Weighted clusters for the spin-1/2 Heisenberg model on a bond-depleted triangular lattice, J = (1, 0.2, −1, 0.2)

Spins 1/2 sit on an infinite triangular lattice with 2/9 of its bonds removed. Its 2D cell has six sites (A1 to A4, B1, B2), and B2(1,0) is B2 shifted by (1,0) cells. Each cell's 14 bonds form four symmetry classes:
class 1, J₁ = 1: A1–B2(1,0), A2–B2, A3–B1, A4–B1(−1,−1) (making three-site paths)
class 2, J₂ = 0.2: A1–A3, A1–A3(1,0), A2–A4, A2–A4(1,0) (making chains)
class 3, J₃ = −1: A1–A2, A3–A4(0,1) (making dimers)
class 4, J₄ = 0.2: A1–B1, A2–B1(0,−1), A3–B2, A4–B2 (making three-site paths)
H = Σ J Sᵢ·Sⱼ counts each bond once, with ħ = 1. Bound the ground-state energy per site, e.

Bounds are rounded outwards (lower ones down, upper ones up). Unless stated otherwise, gaps and percentages come from the printed numbers.

Let c₁, c₂, c₃, c₄ be the means of ⟨S·S⟩ over each class. Then e = (2/3)c₁ + (2/15)c₂ − (1/3)c₃ + (2/15)c₄. Adding angular momenta shows −c₃ ≥ −1/4 on a bond, 2c₁ ≥ −1 on a two-arm star (B1, A3, A4(1,1)) and c₁ + c₂ + c₄ ≥ −3/4 on a triangle (A1, A3, B1). Multiplying by 1/3, 4/15 and 2/15 and summing gives e ≥ −0.4500.

Any state bounds e from above. These repeat a unit along the given cell vectors, perhaps with commuting or disjoint gates on top, so that interval arithmetic can evaluate them on the infinite lattice.
optimized unit | repeated by | e ≤
six unentangled spins | (1,0) (0,1) | −0.2533
six spins with 14 commuting gates exp(−iθSᶻSᶻ), one a bond, in local axes | (1,0) (0,1) | −0.3721
one 12-site cluster | (2,0) (0,1) | −0.3877
one 12-site cluster joined by three 4-site gates | (1,1) (1,−1) | −0.3882

For Anderson's cluster bound, spread one cell's total couplings, 4 for c₁, 0.8 for c₂, −2 for c₃ and 0.8 for c₄, over the matching terms in a cluster, to make an operator W. Averaged over its symmetry copies, ⟨W⟩ = 6e in the ground state, so e ≥ λ/6 for its lowest eigenvalue λ. The weights can be tuned, and other terms added with weights that cancel over equivalent places, since neither changes that average. These are six of 48 clusters tried with tuned weights, each the best trade-off of bound and simplicity in its size range, except V, picked as a weaker contrast:
I, A1 with four of its five neighbours and one further site: A1, A3(1,0), B2(1,0), B1, A3, A4(1,1)
II, a triangle with five of its eight neighbours: A1, A3, B1, A3(1,0), A4(1,1), A2(0,1), A4(0,1), B2(1,0)
III, a class-1 bond with its six neighbours and three further sites: A1, B2(1,0), A3(1,0), A2, A4(1,0), A2(1,0), B1, A3, A1(1,0), B2, A1(−1,0)
IV, a class-1 bond with its six neighbours and five further sites: A1, B2(1,0), A3(1,0), A2, A4(1,0), A2(1,0), B1, A3, A1(1,0), B2, B1(1,0), B1(0,−1), A1(−1,0)
V, B1 with its four neighbours and eight further sites: B1, A3, A4(1,1), A1, A2(0,1), A3(1,0), A4(0,1), B2(1,0), B2(0,1), B2, B2(1,1), A1(−1,0), A2(1,1)
VI, a class-1 bond with its six neighbours and six further sites: A1, B2(1,0), A3(1,0), A2, A4(1,0), A2(1,0), B1, A3, A1(1,0), B2, B1(1,0), A4, B1(0,−1), A1(−1,0)

The table has certified lower bounds on e, with the number of free weights in brackets. The gap is from a row's best bound to the best trial state's energy, relative to that energy's magnitude, 0.3882.
cluster | sites | bonds by class | equal weights | tuned weights | added pair terms | added four-site terms | gap | seconds
I | 6 | 3+2+1+2 | −0.4600 | −0.4170 (4) | none free | none free | 7.4% | 0.1
II | 8 | 3+4+2+3 | −0.4715 | −0.4105 (8) | −0.4100 (12) | −0.4100 (60) | 5.6% | 0.3
III | 11 | 5+6+2+4 | −0.4478 | −0.4043 (13) | −0.4001 (30) | not run | 3.1% | 2
IV | 13 | 7+6+2+6 | −0.4702 | −0.4033 (17) | −0.3994 (47) | not run | 2.9% | 12
V | 13 | 6+6+2+6 | −0.5139 | −0.4086 (6) | −0.4060 (13) | not run | 4.6% | 3
VI | 14 | 7+7+2+7 | −0.4740 | −0.4031 (19) | −0.3993 (57) | not run | 2.9% | 29
On VI, tuned weights close 83% of the gap from −0.4740 and added pair terms 4.4%. The 11 sites of III beat the 13 of V by 0.0059.

Number the sites of III from 1 to 11. Each row's terms share its weight evenly.
for | terms | equal weight | mean in a ground state of that W | tuned weight
c₁ | 1–2 | 0.8 | −0.497 | 1.42
c₁ | 2–6 | 0.8 | −0.467 | 1.16
c₁ | 4–10 | 0.8 | −0.398 | 0.71
c₁ | 7–8 | 0.8 | −0.748 | 0.15
c₁ | 10–11 | 0.8 | −0.576 | 0.56
c₂ | 1–3 | 2/15 | −0.281 | 0.21
c₂ | 1–8 | 2/15 | 0.025 | 0.33
c₂ | 3–9 | 2/15 | −0.536 | −0.02
c₂ | 4–5 | 2/15 | −0.419 | 0.05
c₂ | 5–6 | 2/15 | −0.303 | 0.08
c₂ | 8–11 | 2/15 | 0.010 | 0.15
c₃ | 1–4 | −1 | 0.191 | −1.45
c₃ | 6–9 | −1 | 0.212 | −0.55
c₄ | 1–7 | 0.2 | −0.026 | 0.17
c₄ | 2–3 | 0.2 | 0.192 | 0.26
c₄ | 2–5 | 0.2 | 0.186 | 0.2
c₄ | 8–10 | 0.2 | −0.026 | 0.17
Equal weights let c₁ be −0.748 on 7–8 but −0.398 on the equivalent 4–10. Tuning gives these two terms the weights 0.15 and 0.71, and both means become −0.485 in a mixture of the tuned W's lowest states. For total Sᶻ = 1/2, 3/2, 5/2, 7/2, 9/2, W's lowest levels are −2.4254, −2.4253, −2.4205, −2.1505, −1.1666, and no other sector goes below the least of them. With these rounded weights, interval Cholesky factorization proves W ≥ −2.4255, so e ≥ −0.4043.

That optimum still tells apart operators that the lattice makes equivalent. Added terms equalize the sets (a), (b) and (c) in turn, each the best of up to four tried, using seven of the 17 further free weights.
set | added terms | mean just before its turn | weight
(a) | S·S on 1–10 | −0.182 | −0.6
(a) | S·S on 2–4 | −0.171 | 0.07
(a) | S·S on 2–9 | −0.137 | 0.53
(a) | S·S on 3–7 | −0.403 | 0
(b) | S·S on 1–9 | 0.180 | 0.35
(b) | S·S on 1–11 | 0.151 | −0.54
(b) | S·S on 3–8 | 0.164 | −0.01
(b) | S·S on 4–6 | 0.172 | 0.2
(c) | S·S on 3–11 | −0.270 | −0.04
(c) | S·S on 8–9 | −0.144 | 0.04
The 17 earlier weights are now 1.95, 1.48, 0.3, 0.16, 0.11, 0.26, 0.28, 0.03, 0.04, 0.11, 0.08, −1.93, −0.07, 0.17, 0.38, 0.22, 0.03. With this rounding, W ≥ −2.4043, so e ≥ −0.4008, a gain of 0.0035. With unrounded weights, the three steps bring 56%, 32% and 12% of the gain. The table's −0.4001 comes from a separate certificate, with all 30 free weights tuned to seven decimals.

The best lower bound is the table's entry for VI with added pair terms, whose certificate isn't printed. So −0.3993 ≤ e ≤ −0.3882, which is 0.1349 to 0.1460 below the unentangled state's −0.2533. Diagonalizing 18 sites with periods (2,−1) (1,1) gives an uncertified −0.3976.
uncertified mean | optimum of cluster VI | best trial state | difference × coefficient in e
c₁ | −0.4836 | −0.4878 | −0.0028
c₂ | −0.2459 | −0.1553 | 0.0121
c₃ | 0.1845 | 0.1622 | 0.0074
c₄ | 0.1302 | 0.0880 | −0.0056
The last column adds up to 0.0111, which is cluster VI's gap.

Retuning cluster IV, without added terms, at other values of J₂ gives these bounds, beside its uncertified means:
J₂ | e ≥ | c₁ | c₂ | c₃ | c₄
−0.4 | −0.4615 | −0.45 | 0.21 | 0.21 | −0.23
−0.2 | −0.4335 | −0.46 | 0.20 | 0.21 | −0.21
0 | −0.4073 | −0.47 | 0.19 | 0.20 | −0.18
0.4 | −0.4381 | −0.48 | −0.28 | 0.20 | 0.15
0.6 | −0.4766 | −0.47 | −0.30 | 0.20 | 0.17
1 | −0.5619 | −0.44 | −0.34 | 0.20 | 0.19
Used as a trial state at another J₂, the original ground state has energy e + ((2/3)c₂)(J₂ − 0.2), which can't be below that row's bound. Since e ≤ −0.3882, J₂ = 1 gives c₂ ≥ (−0.5619 + 0.3882)/(8/15) ≥ −0.326 and J₂ = 0 gives c₂ ≤ (−0.4073 + 0.3882)/(−2/15) ≤ 0.144.